Closing an energy window from both sides: two Be–Be σ bonds and three empty orbitals of Be₃ as a chain with spacing 2.10 Å and an angle of 110°

Be₃, as a chain with spacing 2.10 Å and an angle of 110°. It lies in the yz plane. We keep 4 electrons in 7 localized RHF/6-31G* orbitals, and freeze the other 8. Filled in the mean field: 1 = σ(Be1–Be2), 2 = σ(Be2–Be3). Empty: 3 = px(Be1), 4 = px(Be3), 5 = p(Be3), 6 = σ*(Be1–Be2), 7 = σ*(Be2–Be3).

H = Σ h_pq E_pq + ½ Σ (pq|rs)(E_pq E_rs − δ_qr E_ps), where E_pq = a_p†a_q + b_p†b_q, and a and b annihilate up and down electrons. Our bounds are for this finite model, defined by these rounded integrals, with h_pq = h_qp, (pq|rs) = (qp|rs) = (rs|pq) and all others zero. Repulsion integrals under 4 were replaced by their mean field. All energies are in millihartree.
h11 = −1022, h22 = −1022, h33 = −808, h44 = −808, h55 = −809, h66 = −713, h77 = −713, h12 = −1, h15 = 1, h16 = −48, h17 = −21, h25 = 67, h26 = 21, h27 = 48, h34 = −1, h56 = −21, h57 = 2, h67 = −59
(11|11) = 333, (11|22) = 187, (11|33) = 333, (11|44) = 161, (11|55) = 168, (11|66) = 328, (11|77) = 179, (22|22) = 333, (22|33) = 161, (22|44) = 333, (22|55) = 334, (22|66) = 179, (22|77) = 328, (33|33) = 376, (33|44) = 140, (33|55) = 145, (33|66) = 324, (33|77) = 154, (44|44) = 376, (44|55) = 336, (44|66) = 154, (44|77) = 324, (55|55) = 379, (55|66) = 159, (55|77) = 326, (66|66) = 352, (66|77) = 174, (77|77) = 352
(12|12) = 10, (13|13) = 65, (15|15) = 7, (16|16) = 51, (17|17) = 12, (24|24) = 65, (25|25) = 65, (26|26) = 12, (27|27) = 51, (36|36) = 17, (45|45) = 21, (47|47) = 17, (56|56) = 4, (57|57) = 19, (67|67) = 12
(11|15) = 21, (11|16) = 15, (11|17) = −21, (11|25) = −25, (11|26) = −27, (11|27) = −17, (22|15) = −15, (22|16) = 17, (22|17) = 27, (22|25) = −17, (22|26) = 21, (22|27) = −15, (22|57) = 8, (33|15) = 24, (33|16) = 11, (33|17) = −29, (33|25) = −22, (33|26) = −29, (33|27) = −13, (44|15) = −18, (44|16) = 13, (44|17) = 29, (44|26) = 29, (44|27) = −11, (44|57) = 8, (55|15) = −21, (55|16) = 13, (55|17) = 28, (55|25) = 5, (55|26) = 28, (55|27) = −9, (55|57) = 8, (66|12) = −5, (66|15) = 23, (66|16) = 8, (66|17) = −23, (66|25) = −22, (66|26) = −30, (66|27) = −15, (77|12) = −5, (77|15) = −14, (77|16) = 15, (77|17) = 30, (77|26) = 23, (77|27) = −8, (77|57) = 7
(12|16) = −11, (12|25) = −8, (12|27) = 11, (12|56) = −4, (12|67) = 7, (13|24) = 7, (13|35) = 8, (13|36) = 7, (13|37) = −12, (15|17) = −5, (15|26) = −6, (16|17) = 7, (16|56) = 7, (16|67) = −12, (17|25) = 4, (17|26) = 8, (24|46) = 12, (24|47) = −7, (25|56) = 11, (25|57) = −4, (26|27) = 7, (27|57) = 9, (27|67) = 12

We want a narrow window on the energy E of the lowest singlet. Is the lower bound or the trial state more at fault? The variational 2-RDM (two-electron reduced density matrix) lower bound, or bootstrap, is a semidefinite program. Its unknowns are the one- and two-body moments (expectation values), and it minimizes ⟨H⟩ under conditions that the true state meets. The moments that it finds, the minimizer, need not be those of any state. They can be taken real, and averaged over spin rotations and the changes of orbitals' signs that leave H unchanged. We start with the sum rules ⟨N⟩ = 4, ⟨E_pq N⟩ = 4⟨E_pq⟩ and ⟨S²⟩ = 0, and with ⟨O†O⟩ ≥ 0 for every O that removes two electrons (the P condition), adds two (Q) or moves one (G). At each step we try further conditions, going on to larger ones, up to a limit, if none gains much. We shortlist them by their results, and from that list keep the cheapest that gains at least three quarters as much as the best. We then try some larger trial states, and take the smallest that would gain more than that condition did. As if full CI were out of reach, we allow at most 166 coefficients.

For orbital 1, say, α1 = a1†a1, β1 = b1†b1, α1′ = 1 − α1, n1 = E11, m1 = 2 − n1, S1 is its spin, and s1 and d1 project on single and double occupation. A configuration lists the number of electrons in each orbital. The upper bound comes from a cheap configuration-interaction (CI) trial state, here CI in the configurations 2200000, 0220000, 2002000, 2000200, 0200020, 2000002, 1100011 and 1111000, at −2730.365. Its main configurations, with their weights rounded down, are 2200000 93.0%, 0220000 2.0%, 2002000 1.9%, 2000200 1.7%, 0200020 0.54%, 2000002 0.48%. We start from the minimizer's likeliest configuration, and add others, now and later, in order of their gains in perturbation theory. Numbers are computed in floating point unless they are called proved. Proved bounds are rounded outwards. Unproved energies and gains can be off by 1 in their last digit, as we round them so that they add up. Working uses the printed numbers, an expectation value given without working uses the unrounded moments, and a 0 may be a small number rounded.

Step 1. P, Q and G give −2734.908, which leaves a gap of 4.543. We show a few of the moments, rounded, in units of 10⁻⁵. We mostly pick ones that differ a lot from the trial state's, or that a test below depends on.
moment | meaning | trial state | minimizer
d4 | px(Be3) doubly occupied | 1906 | 2128
d6 | σ*(Be1–Be2) doubly occupied | 544 | 824
m1m2 | holes in σ(Be1–Be2) times holes in σ(Be2–Be3) | 117 | 3284
m1n5 | holes in σ(Be1–Be2) times electrons in p(Be3) | 0 | 1771
S1·S4 | spin correlation of σ(Be1–Be2) and px(Be3) | −1 | −42
E31² | a pair from σ(Be1–Be2) to px(Be1) | −27889 | −30782
E76n7 | an electron from σ*(Be1–Be2) to σ*(Be2–Be3), times electrons in σ*(Be2–Be3) | 0 | 334
Against the trial state, the minimizer changes the terms of H that move no electrons by +7.74. Among the others, it saves most on moving a pair from σ(Be1–Be2) to px(Be1) (−1.88), then a pair from σ(Be1–Be2) to σ*(Be1–Be2) (−1.61), then a pair from σ(Be2–Be3) to p(Be3) (−1.50).
With K = n3 + n4 + n5 + n6 + n7 electrons excited, ⟨K(K − 1)⟩/⟨K⟩ would be 1 for double excitations alone. It is 1.00 in the trial state and 1.35 in the minimizer, whose excitations come in larger bunches.

Erdahl's T1 condition is ⟨O†O + OO†⟩ ≥ 0 for any sum O of products of three annihilators. The three-body terms cancel. T2 is like T1, but for products of a creator followed by two annihilators. The negative eigenvalues of the whole T1 matrix, over spin orbitals, add up to −1483 in those units, with most weight on products of the orbitals 116 (19%), 225 (19%), 113 (16%) and 224 (12%). Those of T2 add up to −32088, led by 2†12 (3%), 1†12 (3%), 6†26 (2%) and 4†17 (2%).

To find the numbered tests, we scan thousands of simple inequalities at the minimizer, and pick a few that it breaks, favouring short ones with a large estimated gain.

(1) This tests the amplitude for moving an electron from σ*(Be1–Be2) to σ*(Be2–Be3) with the T2 operators u = b6†a6a7 and v = b7†a6a7, writing (u,v) for ⟨u†v + vu†⟩.
(u,u) = ⟨α6β6′α7 + α6′β6α7′⟩ = ⟨β6 − α6β6 + α6α7 − β6α7⟩ = 914 − 824 + 70 − 118 = 42
(v,v) = ⟨α6α7β7′ + α6′α7′β7⟩ = ⟨β7 + α6α7 − α6β7 − α7β7⟩ = 756 + 70 − 118 − 658 = 50
(u,v) = ⟨b7†b6 − b7†b6α6 − b7†b6α7⟩ = 272 − 197 − 167 = −92
For O = u + v, (O,O) = 42 + 50 + 2(−92) = −92, which is impossible. The trial state gives 62. Mixing in 92/154 ≈ 60% of the trial state would repair it, so alone it can close at most that much of the gap.

(2) The spin of px(Be3) can't pair fully with σ(Be1–Be2) and σ(Be2–Be3) at once. They have spin j ≤ 1, and its product with a spin ½ is at least −(j + 1)/2. So S4·(S1 + S2) ≥ −s4.
⟨s4 + S1·S4 + S2·S4⟩ = 42 + (−42) + (−46) = −46, which is impossible. The trial state gives 7.8.

T2′ extends T2 by letting each of its two squares add its own single annihilators, on any of the same orbitals, to O. Braces limit O to some orbitals. Three sets in braces give the orbitals for each of O's three factors. Doublet or quartet limits O to that spin. We can ask that a few orbitals have a positive reduced density matrix, with only the electron numbers and spins that the other orbitals can complete. Its higher moments are new unknowns, shared with any other condition on those orbitals.
A condition's cost is its number of Lagrange multipliers: one for an equation or inequality, and r(r + 1)/2 for each spin block with r rows, which makes 3724 for P, Q and G. Its least eigenvalue is that of its matrix at the current minimizer, in the moments' units, with a row for each distinct product of operators. Its gain is the rise in the bound when we add it and solve again. A density matrix has a row for each allowed state. Higher moments are chosen to make the least eigenvalue as large as possible, even where kept conditions share them.
To search for good orbitals for a type of condition, we estimate the gains of many choices, solve with up to three of the most promising, and list the best. Other candidates may just take the orbitals of a numbered test. In all we solve with 18 conditions, and list 9. From a long list like this one we also drop some at random, but never the best of all.
condition | cost | least eigenvalue | gain
(1) alone | 1 | – | 0.037
T2 on {6,7}†{6}{7} | 13 | −46 | 0.037
density matrix of {1,2,4} | 91 | −3.5 | 0.029
(2) for every choice of orbitals | 105 | – | 0.021
T2 on {2,6,7}†{7}{1,5,6} | 216 | −70 | 0.094
T2′ on {2,6,7} | 606 | −79 | 0.099
doublet T1 on {1,2,3}{1,2,3}{2,3,5,6,7} | 630 | −38 | 0.005
quartet T2 on {2,5,6,7}†{1,5,6,7}{2,5,6,7} | 820 | −264 | 0.694
T1 on {3,5,6}{1,2,3,6,7}{1,2,5,6,7} | 2143 | −129 | 0.128
We keep quartet T2 on {2,5,6,7}†{1,5,6,7}{2,5,6,7}, and the gap falls to 3.849.

We can also lower the upper bound. The trial state has 10 coefficients, one for each spin-adapted configuration, and we try some with more.
trial state | coefficients | fall in energy
the same CI with 0022000, 0020200, 0200011 and 1100110 added | 15 | 1.542
CI with no singly occupied orbital (DOCI) | 21 | 0.794
CI with at most two singly occupied orbitals | 126 | 2.328
CISDT (up to three electrons moved from 2200000) | 146 | 1.840
We move to the same CI with 0022000, 0020200, 0200011 and 1100110 added, at −2731.907, and the gap falls to 2.307.

Step 2. The unit is now 10⁻⁴.
moment | meaning | trial state | minimizer
d4 | px(Be3) doubly occupied | 203 | 213
m1m2 | holes in σ(Be1–Be2) times holes in σ(Be2–Be3) | 60 | 327
m2n3 | holes in σ(Be2–Be3) times electrons in px(Be1) | 44 | 198
S3·S4 | spin correlation of px(Be1) and px(Be3) | 0 | 4
E61² | a pair from σ(Be1–Be2) to σ*(Be1–Be2) | −1475 | −1639
⟨K(K − 1)⟩/⟨K⟩ is 1.35, against 1.05 in the trial state.

The negative eigenvalues of T1 add up to −56, led by 113 (25%), 224 (21%), 136 (16%) and 116 (12%). Those of T2 add up to −1463, led by 1†12 (4%), 3†13 (4%), 4†24 (3%) and 6†24 (3%).

(3) This tests the amplitude for moving an electron from σ(Be2–Be3) to σ*(Be1–Be2) with the T2 operators u = b4†a2a4, v = b3†a2a3 and w = b4†a4a6.
(u,u) = ⟨α2α4β4′ + α2′α4′β4⟩ = ⟨α4 − α2′α4 + α2′β4 − α4β4⟩ = 216 − 216 + 213 − 213 = 0
(v,v) = ⟨α2α3β3′ + α2′α3′β3⟩ = ⟨α3 − α2′α3 + α2′β3 − α3β3⟩ = 251 − 51 + 48 − 246 = 2
(w,w) = ⟨α4β4′α6 + α4′β4α6′⟩ = ⟨β4 − α4β4 + α4α6 − β4α6⟩ = 216 − 213 + 18 − 19 = 2
(u,v) = ⟨−a3†b4†b3a4⟩ = 3
(u,w) = ⟨−a6†a2α4 + a6†a2β4⟩ = −(−1) + (−5) = −4
(v,w) = 0
For O = 2u − v + w, (O,O) = 4(0) + 2 + 2 − 4(3) + 4(−4) − 2(0) = −24, which is impossible. The trial state gives 3.3.

(4) The spin of px(Be1) can couple to px(Be3) only while that holds one electron, and S3·S4 is −¾ in a singlet and ¼ in a triplet. So S3·S4 ≤ ¼ s4.
⟨¼ s4 − S3·S4⟩ = ¼(6) − 4 = −2.5, which is impossible. The trial state gives 0.8. So alone it can close at most 2.5/3.3 ≈ 76% of the gap.

We solve with 19 conditions, and list 9.
condition | cost | least eigenvalue | gain
(4) alone | 1 | – | 0.011
(3) alone | 1 | – | 0.029
(4) for every choice of orbitals | 42 | – | 0.011
density matrix of {2,3,4,6} | 507 | −0.71 | 0.079
density matrix of {1,2,6,7} | 507 | −1.2 | 0.149
density matrices of {1,2,6,7} and {2,3,4,6} | 1014 | −1.2 | 0.172
T1 on {3,5,6}{1,2,3,6,7}{1,2,5,6,7} | 2143 | −7.1 | 0.031
T2′ on {1,3,4,5,6,7}†{1,2,3,4}{1,2,3,4} | 6771 | −18 | 0.220
quartet T2 on {1,2,4,5,6,7}†{1,3,4,5,6,7}{2,3,4,5,6,7} | 8001 | −18 | 0.262
We keep T2′ on {1,3,4,5,6,7}†{1,2,3,4}{1,2,3,4}, and the gap falls to 2.087.

trial state | coefficients | fall in energy
the same CI with 2000011 and 0000220 added | 17 | 0.470
multireference CISD (up to two electrons moved from 2200000 or 0220000) | 100 | 1.218
CI with at most two singly occupied orbitals | 126 | 0.786
CISDT (up to three electrons moved from 2200000) | 146 | 0.298
We move to the same CI with 2000011 and 0000220 added, at −2732.377, and the gap falls to 1.617.

Step 3.
moment | meaning | trial state | minimizer
m1 | holes in σ(Be1–Be2) | 623 | 679
m2 | holes in σ(Be2–Be3) | 924 | 991
m1m2 | holes in σ(Be1–Be2) times holes in σ(Be2–Be3) | 65 | 138
E61² | a pair from σ(Be1–Be2) to σ*(Be1–Be2) | −1526 | −1631
E72² | a pair from σ(Be2–Be3) to σ*(Be2–Be3) | −1392 | −1490
Against the trial state, the minimizer changes the terms of H that move no electrons by +3.12. Among the others, it saves most on moving a pair from σ(Be1–Be2) to σ*(Be1–Be2) (−0.54), then a pair from σ(Be2–Be3) to σ*(Be2–Be3) (−0.50), then a pair from σ(Be1–Be2) to px(Be1) (−0.43).

The negative eigenvalues of T1 add up to −29, led by 113 (52%), 116 (29%), 224 (11%) and 117 (2%). Those of T2 add up to −387, led by 1†12 (3%), 6†13 (3%), 2†12 (3%) and 6†16 (3%).

We solve with 6 conditions, and list 5.
condition | cost | least eigenvalue | gain
density matrix of {1,2,5,6} | 507 | −0.62 | 0.057
quartet T1 | 630 | 8.5 | 0.000
doublet T1 | 6328 | −7.8 | 0.040
all of T1 | 6958 | −7.8 | 0.040
quartet T2 on {1,2,4,5,6,7}†{1,3,4,5,6,7}{2,3,4,5,6,7} | 8001 | −4.2 | 0.085
We keep quartet T2 on {1,2,4,5,6,7}†{1,3,4,5,6,7}{2,3,4,5,6,7}, and the gap falls to 1.532.

trial state | coefficients | fall in energy
the same CI with 0002020 and 0020002 added | 19 | 0.261
the same CI with 0002020, 0020002, 0200002 and 2000020 added | 21 | 0.488
CISD (up to two electrons moved from 2200000) | 66 | −0.316
multireference CISD (up to two electrons moved from 2200000, 0220000 or 2002000) | 131 | 0.969
We move to the same CI with 0002020 and 0020002 added, at −2732.638, and the gap falls to 1.271.

Step 4. The unit is now 10⁻⁵.
moment | meaning | trial state | minimizer
m1 | holes in σ(Be1–Be2) | 6368 | 6747
m2 | holes in σ(Be2–Be3) | 9363 | 9876
S1·S2 | spin correlation of σ(Be1–Be2) and σ(Be2–Be3) | −32 | −103
E52² | a pair from σ(Be2–Be3) to p(Be3) | −27071 | −27688
E71² | a pair from σ(Be1–Be2) to σ*(Be2–Be3) | 0 | −2882

The negative eigenvalues of T1 add up to −284, led by 113 (47%), 116 (30%), 224 (14%) and 117 (1%). Those of T2 add up to −1280, led by 2†22 (4%), 5†15 (3%), 1†12 (3%) and 1†11 (3%).

We solve with 4 conditions, and list 3.
condition | cost | least eigenvalue | gain
density matrix of {1,2,5,6} | 507 | −3.9 | 0.036
doublet T1 | 6328 | −69 | 0.037
all of T1 | 6958 | −69 | 0.037
We keep the density matrix of {1,2,5,6}, and the gap falls to 1.235.

trial state | coefficients | fall in energy
the same CI with 0200002 and 2000020 added | 21 | 0.227
the same CI with 0200002, 2000020, 2100100 and 1100101 added | 24 | 0.399
CI with at most two singly occupied orbitals | 126 | 0.055
multireference CISD (up to two electrons moved from 2200000, 0220000 or 2002000) | 131 | 0.708
We move to the same CI with 0200002 and 2000020 added, at −2732.865, and the gap falls to 1.008.

We stop here, as the conditions' gains have become small next to their total so far.

These four additions cost 16099. Leaving out each addition in turn would lose 0.000, 0.039, 0.064 and 0.036. So quartet T2 on {2,5,6,7}†{1,5,6,7}{2,5,6,7} could now be dropped. For comparison, with the last trial state, P, Q and G would leave 1.797 with all of T1 at a cost of 6958, or 0.750 with all of T2′ at a cost of 74781.

For the conditions that we kept, the Lagrange multipliers write H as a constant plus terms with nonnegative expectation values (a sum-of-squares certificate, too long to print). Rounding them and the trial state, checking in exact arithmetic and rounding the result outwards proves −2733.874 ≤ E ≤ −2732.864.
Evaluating the certificate in the trial state shows where the remaining gap is, rounded so as to add up: 0.173 in P, 0.030 in Q, 0.292 in G, 0.062 in T2′ on {1,3,4,5,6,7}†{1,2,3,4}{1,2,3,4}, 0.331 in quartet T2 on {1,2,4,5,6,7}†{1,3,4,5,6,7}{2,3,4,5,6,7} and 0.120 in the density matrix of {1,2,5,6}. The other condition has under 0.001. Full CI, which is affordable here, gives −2733.595, so 0.730 of the gap is the trial state's own error.